Classical spins with off-diagonal and Dzyaloshinskii–Moriya terms on the honeycomb lattice, with J₁, Γ₁ and D₁

The infinite honeycomb lattice consists of the integer points (x, y) with x − y not divisible by 3, with metric R² = x² + xy + y². Each site has a classical unit vector S in three dimensions, and each pair of class 1 has the energy J₁ S·S′ − Γ₁ n_αn_β(S_αS′_β + S_βS′_α) + D₁ n·(S×S′). For the separation (x, y) from S to S′, n is the shortest integer vector along (x + y, −x, −y), and α, β are the axes on which n is not zero.

class | R² | example | pairs per site
1 | 1 | (1,0) to (0,1) | 3/2

Bound the ground-state energy per site, E₀, for (J₁, Γ₁, D₁) = (−4, 5, 1), (3, 1, −4), (−2, 1, −6) and (1, −3, −3).

Decimal bounds, including those on singular values, are rounded outwards (lower ones down, upper ones up). Gaps come from the printed bounds.

The Luttinger–Tisza method relaxes |S| = 1 on every site to ⟨|S|²⟩ = 1 on average. The energy is then a quadratic form in Fourier modes, so E₀ ≥ min λ(k), where λ is the lowest eigenvalue of Λ = ½ Σ M e^(ik·r), summed over the separations r from one sublattice to another, with M the matrix of a bond S·MS′. Here k·r = ux + vy, and the sublattices are those of (0,1) and (1,0). The nonzero upper entries are
Λ(1x,2x) = Λ(1y,2y) = Λ(1z,2z) = (1/2)J₁(e^(i(u−v)) + e^(iv) + e^(−iu))
Λ(1x,2y) = (1/2)Γ₁ e^(−iu) + (1/2)D₁(e^(i(u−v)) − e^(iv))
Λ(1x,2z) = (1/2)Γ₁ e^(iv) + (1/2)D₁(e^(i(u−v)) − e^(−iu))
Λ(1y,2x) = (1/2)Γ₁ e^(−iu) − (1/2)D₁(e^(i(u−v)) − e^(iv))
Λ(1y,2z) = (1/2)Γ₁ e^(i(u−v)) + (1/2)D₁(e^(iv) − e^(−iu))
Λ(1z,2x) = (1/2)Γ₁ e^(iv) − (1/2)D₁(e^(i(u−v)) − e^(−iu))
Λ(1z,2y) = (1/2)Γ₁ e^(i(u−v)) − (1/2)D₁(e^(iv) − e^(−iu))

Symmetric points of the zone, with some exact eigenvalues, are:
k₁ = (0°, 0°): (−3J₁ − 2Γ₁)/2, (Γ₁ − 3J₁)/2 (×2), (3J₁ − Γ₁)/2 (×2), (3J₁ + 2Γ₁)/2
k₂ = (120°, 0°): (−Γ₁ − 3D₁)/2, (Γ₁ − 3D₁)/2, −Γ₁, Γ₁, (3D₁ − Γ₁)/2, (Γ₁ + 3D₁)/2
k₃ = (120°, 60°): (−J₁ − Γ₁)/2, (J₁ + Γ₁)/2, and four more

For (−4, 5, 1), the largest singular value of M is 9 in class 1, so term by term E₀ ≥ −(3/2)·9 = −27/2.
In floating point, λ = −17/2, −5, −7.2944 at the symmetric points. The least found is −17/2, at k₁. A grid of N steps along each reciprocal period misses at most B(2π/N)²/8, where B sums bounds on Λ's second derivatives in those phases. With B = 56/9, the grids N = 8, 64, 8192 (refined only where needed, in interval arithmetic) each have the least λ = −17/2, and so prove E₀ ≥ −8.98, −8.5075, −8.5001, in 0.2 s.
Parallel spins along (0,1,−1) have energies per site, coupling by coupling, of (−6, −5/2, 0) and E = −17/2. So −8.5001 ≤ E₀ ≤ −17/2. Relative to the size of the upper bound, the gaps were 59% (terms) and 0.0012% (Luttinger–Tisza, all from the grid and rounding).

For (3, 1, −4), the largest singular value of M is at most 7.153 in class 1, so term by term E₀ ≥ −(3/2)·7.153 ≥ −10.73.
Here λ = −11/2, −13/2, −6.5433 at the symmetric points. The least found is −7.5793, at k = (61.7°, 0°). With B = 20/3, the grids N = 8, 64, 8192 have the least λ = −7.5256, −7.5793, −7.5793, and so prove E₀ ≥ −8.04, −7.5874, −7.5794, in 0.3 s. The eigenvector there is elliptical, with axis ratio 0.95 on the first sublattice.
Noncoplanar spins, optimized in the 12-site cell with periods (3,−3), (3,3) (directions not listed), have energies (−2.8539, −0.2811, −4.4258) and E ≤ −7.5608. So −7.5794 ≤ E₀ ≤ −7.5608. The gaps were 42% (terms) and 0.25% (Luttinger–Tisza).

For (−2, 1, −6), the largest singular value of M is at most 9.117 in class 1, so term by term E₀ ≥ −(3/2)·9.117 ≥ −13.68.
Here λ = −7/2, −19/2, −9.3269 at the symmetric points. The least found is −19/2, at k₂. With B = 74/9, the grids N = 8, 64, 8192 have the least λ = −9.4339, −9.4988, −19/2, and so prove E₀ ≥ −10.07, −9.5088, −9.5001, in 0.1 s.
Coplanar spins with periods (1,1), (3,−3), pointing along [193,1408,1408] at (1,0); [1941,−340,−340] at (0,1); [−1941,340,340] at (2,0); [−193,−1408,−1408] at (0,2), have energies (−0.1457, −0.7864, −8.3947) and E ≤ −9.3268. So −9.5001 ≤ E₀ ≤ −9.3268. The gaps were 47% (terms) and 1.9% (Luttinger–Tisza).

For (1, −3, −3), the largest singular value of M is at most 5.773 in class 1, so term by term E₀ ≥ −(3/2)·5.773 ≥ −8.66.
Here λ = −3, −6, −6.6730 at the symmetric points. The least found is −6.6730, at k₃. With B = 14/3, the grids N = 8, 64, 8192 each have the least λ = −6.67295, and so prove E₀ ≥ −7.04, −6.6786, −6.6730.
Coplanar spins with periods (1,1), (3,−3), pointing along [1903,−436,−436] at (1,0); [−53,−1414,−1414] at (0,1); [53,1414,1414] at (2,0); [−1903,436,436] at (0,2), have energies (−0.14146, −2.46219, −4.06930) and E ≤ −6.6729. So −6.6730 ≤ E₀ ≤ −6.6729. The gaps were 30% (terms) and 0.0015% (Luttinger–Tisza, all from the grid and rounding).